The order of the levels of a sum of two powers

In the continuum in three dimensions, H = −∇² + V(r) (ħ = 1, mass ½), with V(r) = r³ + √r. A level's label starts with its number of radial nodes plus one. In what order do the lowest levels come, and how short a proof does each step have?

Bounds are rounded outwards (lower ones down, upper ones up), and each staircase's heights away from the curve that it bounds, sometimes with an extra margin. Gaps between levels come from the printed numbers.

At a fixed energy ε, the reduced radial function obeys w″ = Qw, with Q = ℓ(ℓ + 1)/r² + (V − ε). By Sturm's theorem its zeros count the sector's levels below ε, and raising Q can only remove zeros. So a staircase above Q can prove that one level is below ε, and a staircase below Q that the next is above. The table lists consecutive levels from a validated integration, with the running number of states, not counting spin. It then gives the uncertified kinetic energy, the gap to the next level, between the middles of their intervals and relative to the lower one's kinetic energy, a separating ε, and the fewest steps found for the two staircases, with at most 60 each and round radii.

level | E between | states | ⟨T⟩ | gap | ε | steps
1s | 4.406 and 4.407 | 1 | 2.17 | 133% | 6 | 4 + 4
1p | 7.287 and 7.288 | 4 | 3.83 | 80% | 9 | 8 + 4
1d | 10.338 and 10.339 | 9 | 5.61 | 5.0% | – | none found
2s | 10.621 and 10.622 | 10 | 5.82 | 50% | 12 | 7 + 4
1f | 13.534 and 13.535 | 17 | 7.49 | 5.5% | – | none found
2p | 13.945 and 13.946 | 20 | 7.77 | 37% | 16 | 11 + 8
1g | 16.855 and 16.856 | 29 | 9.45 | 5.3% | – | none found
2d | 17.354 and 17.355 | 34 | 9.79 | 2.2% | – | none found
3s | 17.566 and 17.567 | 35 | 9.94 | – | – | –

Three of these pairs of staircases are written out below. On a step of height ±k², let a be k times its length. Then y = w′/w becomes k(y + k tanh a)/(k + y tanh a) for +k², and k(y − k tan a)/(k + y tan a) for −k². w starts at zero, and the last step adds a zero if it's entered with y < −k. A wall is an infinitely high step, which starts w at zero or ends the count. Each row gives the radius where a step ends, its height (proved in interval arithmetic), a, the new y and the zeros so far. The proof itself uses unrounded a and y.

For 1p < 9, Q = 2/r² − 9 + √r + r³, and a staircase above Q must give at least one zero:
r | height | a | y | zeros
0.285 | wall | – | ∞ | 0
0.53 | 16.19 | 0.9858 | 5.325 | 0
0.77 | −1 | 0.2400 | 2.206 | 0
1.35 | −4.28 | 1.200 | −0.8322 | 0
1.6 | −2.85 | 0.4220 | −2.042 | 0
1.9 | −0.2 | 0.1342 | −5.482 | 0
2.55 | 9.49 | 2.002 | 3.509 | 1
∞ | wall | – | – | 1

For 1d > 9, Q = 6/r² − 9 + √r + r³, and a staircase below Q must give no zeros:
r | height | a | y | zeros
0.73 | 3.5 | 1.366 | 2.131 | 0
1.8 | −2.12 | 1.558 | −0.9674 | 0
2.15 | 0.02 | 0.04950 | −1.451 | 0
∞ | 3.7 | – | k ≈ 1.924 | 0

For 2s < 12, Q = −12 + √r + r³, and a staircase above Q must give at least two zeros:
r | height | a | y | zeros
0.78 | −10.6 | 2.539 | −4.738 | 0
1.55 | −7 | 2.037 | 0.1135 | 1
1.75 | −5.3 | 0.4604 | −1.004 | 1
1.95 | −3.1 | 0.3521 | −2.088 | 1
2.25 | 0.9 | 0.2846 | −4.681 | 1
2.9 | 14.1 | 2.441 | 4.312 | 2
∞ | wall | – | – | 2

For 1f > 12, Q = 12/r² − 12 + √r + r³, and a staircase below Q must give no zeros:
r | height | a | y | zeros
0.92 | 3.91 | 1.819 | 2.084 | 0
2.05 | −2.07 | 1.626 | −1.115 | 0
2.55 | 0.9 | 0.4743 | −1.446 | 0
∞ | 8.02 | – | k ≈ 2.832 | 0

For 2p < 16, Q = 2/r² − 16 + √r + r³, and a staircase above Q must give at least two zeros:
r | height | a | y | zeros
0.195 | wall | – | ∞ | 0
0.36 | 37.1 | 1.005 | 7.976 | 0
0.52 | 0.1 | 0.05060 | 3.513 | 0
0.68 | −7.7 | 0.4440 | 1.369 | 0
1.5 | −10.5 | 2.657 | 3.953 | 1
1.85 | −7.7 | 0.9712 | −0.03455 | 1
2.05 | −5.4 | 0.4648 | −1.209 | 1
2.25 | −2.7 | 0.3286 | −2.361 | 1
2.55 | 2.5 | 0.4743 | −4.886 | 1
3.2 | 18.8 | 2.818 | 4.887 | 2
∞ | wall | – | – | 2

For 1g > 16, Q = 20/r² − 16 + √r + r³, and a staircase below Q must give no zeros:
r | height | a | y | zeros
0.92 | 9.36 | 2.815 | 3.081 | 0
1.15 | 1.71 | 0.3008 | 2.052 | 0
1.35 | −1.41 | 0.2375 | 1.244 | 0
1.95 | −2.88 | 1.018 | −0.6891 | 0
2.15 | −1.93 | 0.2778 | −1.264 | 0
2.35 | −0.27 | 0.1039 | −1.767 | 0
2.6 | 2.13 | 0.3649 | −2.178 | 0
∞ | 6.14 | – | k ≈ 2.478 | 0